A strict-correlation bound on the ground state of four electrons hopping on 11 sites in a row

A finite lattice model has four spin-polarized electrons, at most one per site. The sites are at A 0, B 1, C 2, D 3, E 4, F 5, G 6, H 7, J 8, K 9, L 10. The Coulomb pair energy 36/r is rounded to w = 36, 18, 12, 9, 7, 6, 5, 5, 4, 4 at distances r = 1, 2, 3, 4, 5, 6, 7, 8, 9, 10. With n_i counting the particles on site i, the Hamiltonian is Ĥ = T + W, where W is the total repulsion and T hops with amplitude −t = −15 along the bonds AB, BC, CD, DE, EF, FG, GH, HJ, JK, KL. E₀ is its lowest eigenvalue.

Bounds are rounded outwards (lower ones down, upper ones up). Gaps come from the printed numbers.

The pair energies are
   B  C  D  E  F  G  H  J  K  L
A 36 18 12  9  7  6  5  5  4  4
B    36 18 12  9  7  6  5  5  4
C       36 18 12  9  7  6  5  5
D          36 18 12  9  7  6  5
E             36 18 12  9  7  6
F                36 18 12  9  7
G                   36 18 12  9
H                      36 18 12
J                         36 18
K                            36

Upper bounds. Without hopping, the best configuration (list of occupied sites) is ADHL, with repulsion 12 + 5 + 4 + 9 + 5 + 12 = 47, so E₀ ≤ 47. A trial vector from diagonalizing 330 states gives E₀ ≤ −27.43, with ⟨n⟩ = A 0.49, B 0.43, C 0.20, D 0.40, E 0.37, F 0.21, G 0.37, H 0.40, J 0.20, K 0.43, L 0.49 (rounding makes them total 3.99). Gaps are relative to the 74.43 that hopping gains.

Lower bounds. For any potential u, Ĥ = (T + Σ u_i n_i) + (W − Σ u_i n_i). The first part describes free fermions, and is at least the sum of its lowest filled levels, which are rounded down here. The second is classical, and is at least its minimum over the 330 configurations.
1. Take u = 0. The filled levels sum to −28.98 − 25.99 − 21.22 − 15.00 = −91.19. The classical minimum is 47, at ADHL. So E₀ ≥ −44.19 (gap 23%).
2. Take the mean field of the trial occupations, Σ_{j≠i} w_ij ⟨n_j⟩, rounded and shifted: u = (0, 10, 22, 14, 16, 22, 16, 14, 22, 10, 0). The filled levels sum to −14.82 − 14.40 − 9.35 − 4.20 = −42.77. The classical minimum is 60 − 66 = −6, at ACFJ (tied with CFJL). So E₀ ≥ −48.77 (gap 29%).
3. Maximize over u, which is Kohn–Sham theory with the strictly correlated functional, and round: u = (0, 8, 13, 11, 11, 12, 11, 11, 13, 8, 0). The filled levels sum to −18.50 − 17.09 − 13.37 − 7.47 = −56.43. The classical minimum is 60 − 38 = 22, at ACFJ (tied with 9 others). So E₀ ≥ −34.43 (gap 9.4%).

Before u is rounded, mixtures of the free ground states and of the classical minima share one density, A 0.48, B 0.42, C 0.24, D 0.36, E 0.36, F 0.27, G 0.36, H 0.36, J 0.24, K 0.42, L 0.48 (uncertified; rounding makes them total 3.99). The determinant of the filled levels is itself a trial state, with energy at most −25.8. The gap of 7.00 has two sources: the trial vector lies 1.19 above step 3's sum of levels and 5.81 above its classical minimum. Eight of the vector's likeliest configurations are
configuration | repulsion W | Σu | W − Σu above its minimum | probability
ADGK | 12 + 6 + 4 + 12 + 6 + 12 = 52 | 30 | 0 | 0.039
BEHL | 12 + 6 + 4 + 12 + 6 + 12 = 52 | 30 | 0 | 0.039
ADHL | 12 + 5 + 4 + 9 + 5 + 12 = 47 | 22 | 3 | 0.036
ADGL | 12 + 6 + 4 + 12 + 5 + 9 = 48 | 22 | 4 | 0.034
AEHL | 9 + 5 + 4 + 12 + 6 + 12 = 48 | 22 | 4 | 0.034
ADHK | 12 + 5 + 4 + 9 + 6 + 18 = 54 | 30 | 2 | 0.031
BDHL | 18 + 6 + 4 + 9 + 5 + 12 = 54 | 30 | 2 | 0.031
BDGK | 18 + 7 + 5 + 12 + 6 + 12 = 60 | 38 | 0 | 0.031

Changing the hopping, with u optimized anew and each gap relative to that hopping's gain:
t | E₀ ≥, with u = 0 | E₀ ≥, best u | E₀ ≤ | gap
1 | 40.9 | 44.54 | 45.16 | 34%
2 | 34.8 | 40.01 | 41.67 | 31%
8 | −1.7 | 6.68 | 12.15 | 16%
15 | −44.2 | −34.43 | −27.43 | 9.4%
20 | −74.6 | −64.15 | −56.68 | 7.2%
80 | −439.3 | −426.60 | −417.96 | 1.9%